Temple's bound with a proved gap for a 12-site piece of the triangular lattice in the Hubbard model

The sites, with one orbital each, lie on a triangular grid:

 1   2   3
   4   5   6
 7   8   9  10
  11          12

The 21 nearest-neighbour bonds are 1–2–3, 4–5–6, 7–8–9–10, 1–4, 2–4, 2–5, 3–5, 3–6, 4–7, 4–8, 5–8, 5–9, 6–9, 6–10, 7–11, 8–11 and 10–12. The Hamiltonian is H = −t Σ hᵢⱼ + U Σ nᵢ↑nᵢ↓, where hᵢⱼ = Σσ (c†ᵢσ cⱼσ + h.c.) hops along a bond. Here t = 1 and U = 4, so energies are in units of t.

With six electrons and total spin 0, this finite lattice model has 15,730 multiplets, with energies E₀ ≤ E₁ ≤ …. We bound E₀ from both sides, using only products of the Hamiltonian with vectors.

Bounds are rounded outwards: lower ones (including Temple's ρ) down, and upper ones (the mean energies) up. Differences and percentages come from the printed numbers.

Temple's inequality says that a state with mean energy m and variance σ² gives E₀ ≥ m − σ²/(ρ − m), provided that m < ρ ≤ E₁. It follows from ⟨(H − E₀)(H − ρ)⟩ ≥ 0. A Ritz value for E₁ is an upper bound, so it can't serve as ρ. But the repulsion is positive, so no level Eⱼ falls as U grows, and at U = 0 all are known. The one-electron levels are −4.1000, −2.3053, −1.8739, −0.8529, −0.2456, 0.2921, 0.5952, 1.1909, 1.3975, 1.6484, 2.0929 and 2.1606. Listing their occupations from the lowest up, the free singlets begin:

level | occupations | energy
E₀ | 222 | −16.5584
E₁ | 2211 | −15.5374
E₂ | 2121 | −15.1060
E₃ | 22101 | −14.9301
E₄ | 2202 | −14.5164
E₅ | 21201 | −14.4987
E₆ | 221001 | −14.3924
E₇ | 2210001 | −14.0893
E₈ | 2112 | −14.0850
E₉ | 212001 | −13.9610
E₁₀ | 22011 | −13.9091
E₁₁ | 2120001 | −13.6579
E₁₂ | 2022 | −13.6536
E₁₃ | 22100001 | −13.4936

The free E₁ gives ρ = −15.538, but at U = 4 the best trial state has m = −14.2820535, which is above it. So start from E₁₃ ≥ −13.494 and raise U in steps, with the start and the steps planned from the numerical low spectrum up to the final U. Eⱼ ≥ x means that at most j levels lie below x, so finding i of them in a window under x leaves at most j − i below the window, there and at all larger U. Residuals verify each value to 10⁻⁴ (1.4 s in all, without the planning).

U | known | eigenvalues found below that | conclusion
0.15 | E₁₃ ≥ −13.494 | −13.5206, −13.5321 | E₁₁ ≥ −13.533
0.45 | E₁₁ ≥ −13.533 | −13.5680, −13.6126, −13.7013, −13.7332 | E₇ ≥ −13.734
0.85 | E₇ ≥ −13.734 | −13.7600, −13.8518, −13.8900 | E₄ ≥ −13.891
1.4 | E₄ ≥ −13.891 | −13.9083 | E₃ ≥ −13.909
1.8 | E₃ ≥ −13.909 | −13.9138 | E₂ ≥ −13.914
2.8 | E₂ ≥ −13.914 | −13.9356 | E₁ ≥ −13.936

So ρ = −13.936 is valid at U = 4, whereas such a chain from E₁₀ or E₁₁ is estimated to end near −14.30 or −14.06. The trial states are Lanczos vectors grown from the free ground singlet, which has Σ⟨nᵢ↑nᵢ↓⟩ = 0.03183 + 0.11909 + 0.04191 + 0.08231 + 0.06624 + 0.08551 + 0.08541 + 0.11523 + 0.07673 + 0.06156 + 0.05264 + 0.00239 = 0.82085, and so m ≈ −16.5584 + 4×0.82085. The tridiagonal matrix begins with −13.28, −4.19, 1.52, 0.37, 4.89 on its diagonal and 2.91, 4.15, 6.73, 8.74 beside it. Lehmann's bound is Temple's for the vector of the same Krylov space that makes it highest. Widths are shares of the 1.01 that m gains in all.

Lanczos steps | m ≥ E₀ | σ² | ρ − m | Temple | width | Lehmann | width
0 | −13.274 | 8.49 | −0.662 | no bound | – | no bound | –
1 | −14.129 | 1.36 | 0.193 | −21.2 | 700% | −20.7 | 651%
2 | −14.224 | 0.301 | 0.288 | −15.27 | 104% | −15.07 | 84%
3 | −14.250 | 0.173 | 0.314 | −14.81 | 55% | −14.58 | 33%
4 | −14.264 | 0.0882 | 0.328 | −14.54 | 27% | −14.41 | 14%
6 | −14.277 | 0.0202 | 0.341 | −14.337 | 5.9% | −14.307 | 3.0%
8 | −14.2804 | 0.00749 | 0.3444 | −14.303 | 2.2% | −14.2893 | 0.88%
10 | −14.2815 | 0.00236 | 0.3455 | −14.2884 | 0.68% | −14.2842 | 0.27%
12 | −14.28187 | 0.000722 | 0.34587 | −14.2840 | 0.21% | −14.28270 | 0.082%
15 | −14.28202 | 0.000176 | 0.34602 | −14.28253 | 0.050% | −14.28220 | 0.018%
20 | −14.2820535 | 0.0000051 | 0.3460535 | −14.282069 | 0.0015% | −14.282061 | 0.00074%

Taking E₀ ≈ −14.2820535, after three steps the upper bound is off by 0.032 and Temple's by 0.53. The inequality allows the admixed states to sit at ρ, 0.346 above E₀, while their typical excitation energy σ²/(m − E₀) is 0.173/0.032 ≈ 5.4. The numerical E₁ ≈ −13.497 in place of ρ would narrow Temple's last bracket by a factor of 2.27. Temple's last bound is −14.282069, and Lehmann's best gives −14.282061 ≤ E₀ ≤ −14.2820535. This singlet is nondegenerate, with the next at least 0.3460535 higher.